Hydrogen in a spherical cavity with a screening cloud and a Robin wall: Temple and Lehmann bounds

In atomic units, H = −½∇² − 1/r + 1 − (4/27)r² acts in the 3D continuum region r < 1.5, with ∂ψ/∂r = 0.25ψ at r = 1.5. The terms after the first two are the potential of a uniform cloud of charge −1 that fills the ball. Enclose E, the lowest level with ℓ = 0. Levels are counted within that sector.

Bounds, including intermediate ones, are rounded outwards (lower ones down, upper ones up). Gaps and percentages come from the printed numbers.

If E < ρ ≤ E₂, the second level, then (H − E)(H − ρ) ≥ 0. That gives Temple's E ≥ ⟨H⟩ − variance/(ρ − ⟨H⟩) whenever ⟨H⟩ < ρ. A polynomial with one node whose local energy Hψ/ψ is proved to exceed 3.2 shows that E₂ does too. Take ρ = 3.2.

Put r = 1.5x and write the radial function as f(x). On 0 < x < 1,
  Hf = [−2x f″ − 4f′ − (6 − 9x + 3x³)f]/(9x).
The measure is x² dx, and f needs f′(1) = (3/8)f(1). The first three basis functions are
  f₁ = 5 + 3x,  Hf₁ = −(14/3)/x + 3 + 3x − (5/3)x² − x³
  f₂ = 13x − 5x²,  Hf₂ = −(52/9)/x − 2 + (49/3)x − 5x² − (13/3)x³ + (5/3)x⁴
  f₃ = 21x² − 13x³,  Hf₃ = −28 + (62/3)x + (89/3)x² − 13x³ − 7x⁴ + (13/3)x⁵
i, j | ⟨fᵢ, fⱼ⟩ | ⟨fᵢ, Hfⱼ⟩ | ⟨Hfᵢ, Hfⱼ⟩
1, 1 | 529/30 | −766/105 | 2243/252
1, 2 | 331/20 | −719/120 | 50539/4536
2, 2 | 1649/105 | −16171/3780 | 93293/6237
1, 3 | 317/21 | −6061/1260 | 101219/10395
2, 3 | 811/56 | −1519/540 | 393629/27720
3, 3 | 487/36 | −2741/3465 | 2489041/124740

Alone, f₁ has ⟨H⟩ = −1532/3703 ≈ −0.41372 and variance 0.3336. Subtracting 0.3336/3.614 ≈ 0.09231 gives E ≥ −0.5061.
The 2×2 secular equation 768348ε² − 2112916ε − 1191521 = 0 has roots −0.48010 and 3.2301 (rounded up), so E ≤ −0.48010. Lehmann's vector, which maximizes the Temple bound, is near
  f = 5f₁ − 4f₂ = 25 − 37x + 20x²,
  Hf = −(2/9)/x + 23 − (151/3)x + (35/3)x² + (37/3)x³ − (20/3)x⁴,
with ⟨H⟩ = −21098/56907 ≈ −0.371 and variance 0.3998. Subtracting 0.3998/3.571 ≈ 0.112 gives E ≥ −0.483.
The 3×3 secular equation ε³ − 15.2425ε² + 32.6474ε + 19.3663 ≈ 0 has roots −0.48152, 3.2153 and 12.509 (rounded up), so E ≤ −0.48152. Lehmann's vector is near
  f = 15f₁ − 12f₂ + f₃ = 75 − 111x + 81x² − 13x³,
  Hf = −(2/3)/x + 41 − (391/3)x + (194/3)x² + 24x³ − 27x⁴ + (13/3)x⁵,
with ⟨H⟩ ≈ −0.45679 and variance 0.09115. Subtracting 0.09115/3.657 ≈ 0.02492 gives E ≥ −0.4818.

More polynomials close the gap, which is given relative to Δ = E₂ − E ≈ 3.69:
functions | Ritz upper | Temple with Ritz's vector | Lehmann lower | gap/Δ | seconds
1 | −0.413 | −0.507 | −0.507 | 0.025 | 0.001
2 | −0.4801 | −0.4902 | −0.4828 | 7.3e-4 | 0.002
3 | −0.48152 | −0.48250 | −0.48170 | 4.9e-5 | 0.003
4 | −0.481586 | −0.481634 | −0.481616 | 8.1e-6 | 0.004
6 | −0.4815880599 | −0.4815880685 | −0.4815880646 | 1.3e-9 | 0.007

At ρ = 3.2, raising the lower bound from −0.48170 to −0.4815880646 closes 62% of the 3-function gap.

The sector's lowest level of H + g/r is concave in g, with slope ⟨1/r⟩. Local-energy bounds put it above −0.3751 at g = 0.1, above −0.5902 at g = −0.1 and below −0.4815 at g = 0. The two chords give 1.064 ≤ ⟨1/r⟩ ≤ 1.087.